Quantum Max Cut on a bipartite graph with 12 vertices and 21 edges

On 12 qubits, hᵢⱼ = (1 − SWAPᵢⱼ)/2 projects on a singlet. Bound the top eigenvalue λ of Σ hᵢⱼ over the 21 edges 1–2, 1–8, 1–10, 2–3, 2–5, 3–4, 3–8, 3–12, 4–5, 4–7, 5–6, 5–10, 6–7, 6–11, 7–8, 7–12, 8–9, 9–10, 9–12, 10–11, 11–12.

Bounds are rounded outwards (lower ones down, upper ones up). Percentages come from the printed bounds, and the share of λ that the cut achieves is rounded down.

Any state's score bounds λ from below. A maximum cut, {1,3,5,7,9,11} | {2,4,6,8,10,12}, takes every edge, and scores 21/2 as a product state. Singlets on the matching 1–10, 2–5, 3–12, 4–7, 6–11, 8–9 leave 1/4 on the other edges, and score 6 + 15/4 = 9.75.

From above, a star of d edges has Σh ≤ (d+1)/2, so the positive parts of 2⟨h⟩ − 1 form a fractional matching. Its dual, yᵢ + yⱼ ≥ 1 with y = 1 on {2,4,6,8,10,12} (0 elsewhere), gives λ ≤ (21 + 6)/2 = 13.5.

Squares of Hermitian operators are nonnegative, and expand by h² = h and {hᵢⱼ, hᵢₖ} = (hᵢⱼ + hᵢₖ − hⱼₖ)/2. Images are under the 4 symmetries generated by (1 2)(3 8)(4 9)(5 10)(6 11)(7 12) and (1 6)(2 11)(3 12)(4 9)(5 10)(7 8).
  (2 − (h₁,₂ + h₁,₈ + h₁,₁₀))² = 4 − 2(h₁,₂ + h₁,₈ + h₁,₁₀) − 0.5(h₂,₈ + h₂,₁₀ + h₈,₁₀), weight 5, 4 images
  (2 − (h₃,₄ + h₄,₅ + h₄,₇))² = 4 − 2(h₃,₄ + h₄,₅ + h₄,₇) − 0.5(h₃,₅ + h₃,₇ + h₅,₇), weight 5, 2 images
  (5 − 2(h₁,₈ + h₃,₈ + h₇,₈ + h₈,₉))² = 25 − 10(h₁,₈ + h₃,₈ + h₇,₈ + h₈,₉) − 2(h₁,₃ + h₁,₇ + h₁,₉ + h₃,₇ + h₃,₉ + h₇,₉), weight 1, 4 images
  (5 − 2(h₁,₁₀ + h₅,₁₀ + h₉,₁₀ + h₁₀,₁₁))² = 25 − 10(h₁,₁₀ + h₅,₁₀ + h₉,₁₀ + h₁₀,₁₁) − 2(h₁,₅ + h₁,₉ + h₁,₁₁ + h₅,₉ + h₅,₁₁ + h₉,₁₁), weight 1, 2 images
The weighted sum is ≥ 0, with constant 4×5×4 + 2×5×4 + 4×25 + 2×25 = 270. Dropping non-edges, each coefficient of −h should reach 20:
  1–2, 6–11: 2×5×2 = 20
  1–8, 2–3, 6–7, 11–12: 5×2 + 10 = 20
  1–10, 2–5, 5–6, 10–11: 5×2 + 10 = 20
  3–4, 4–7, 8–9, 9–12: 5×2 + 10 = 20
  3–8, 7–12: 2×10 = 20
  3–12, 7–8: 2×10 = 20
  4–5, 9–10: 5×2 + 10 = 20
  5–10: 2×10 = 20
So λ ≤ 270/20 = 13.5.

Diagonalization certifies 12.99308 ≤ λ ≤ 12.99309. Measured from the lower end, the stars are 3.9% off and these squares 3.9%. At level k of a hierarchy, a semidefinite program finds the best sum of squares of degree-k polynomials in Paulis or swaps:
  Pauli level 1 (22 moments): λ ≤ 21.0001, 62% off
  swap level 1 (427 moments, 0.2 s): λ ≤ 13.1039, 0.85% off
  Pauli level 2 (427 moments, 0.4 s): λ ≤ 13.0545, 0.47% off
  swap level 1 plus products of two edges (2441 moments, 13 s): λ ≤ 12.99309, <0.001% off

Uncertified ⟨h⟩ at swap level 1 (in brackets, the top eigenstate), for one edge of each symmetry class: 0.70 (0.69) on 1–2, 0.62 (0.62) on 1–8, 0.62 (0.61) on 1–10, 0.65 (0.64) on 3–4, 0.59 (0.59) on 3–8, 0.58 (0.57) on 3–12, 0.63 (0.63) on 4–5, 0.56 (0.57) on 5–10.

Total spin 6 scores 0. For each lower total spin S, the top eigenvalue, and its bound from swap level 1 with ⟨hS²⟩ = S(S+1)⟨h⟩ imposed:
  S = 5, irrep [11,1], dimension 12 − 1 = 11: x/2 ≈ 3.611, where x⁴ − 18x³ + 113x² − 288x + 246 = 0; bound 3.612
  S = 4, irrep [10,2], dimension 66 − 12 = 54: 6.739; bound 6.913
  S = 3, irrep [9,3], dimension 220 − 66 = 154: 9.270; bound 9.510
  S = 2, irrep [8,4], dimension 495 − 220 = 275: 11.133; bound 11.344
  S = 1, irrep [7,5], dimension 792 − 495 = 297: 12.369; bound 12.531
  S = 0, irrep [6,6], dimension 924 − 792 = 132: 12.993; bound 13.104
Only S = 0 has a bound reaching λ.

By the printed squares alone, the cut achieves 10.5/13.5 ≥ 77.7% of λ.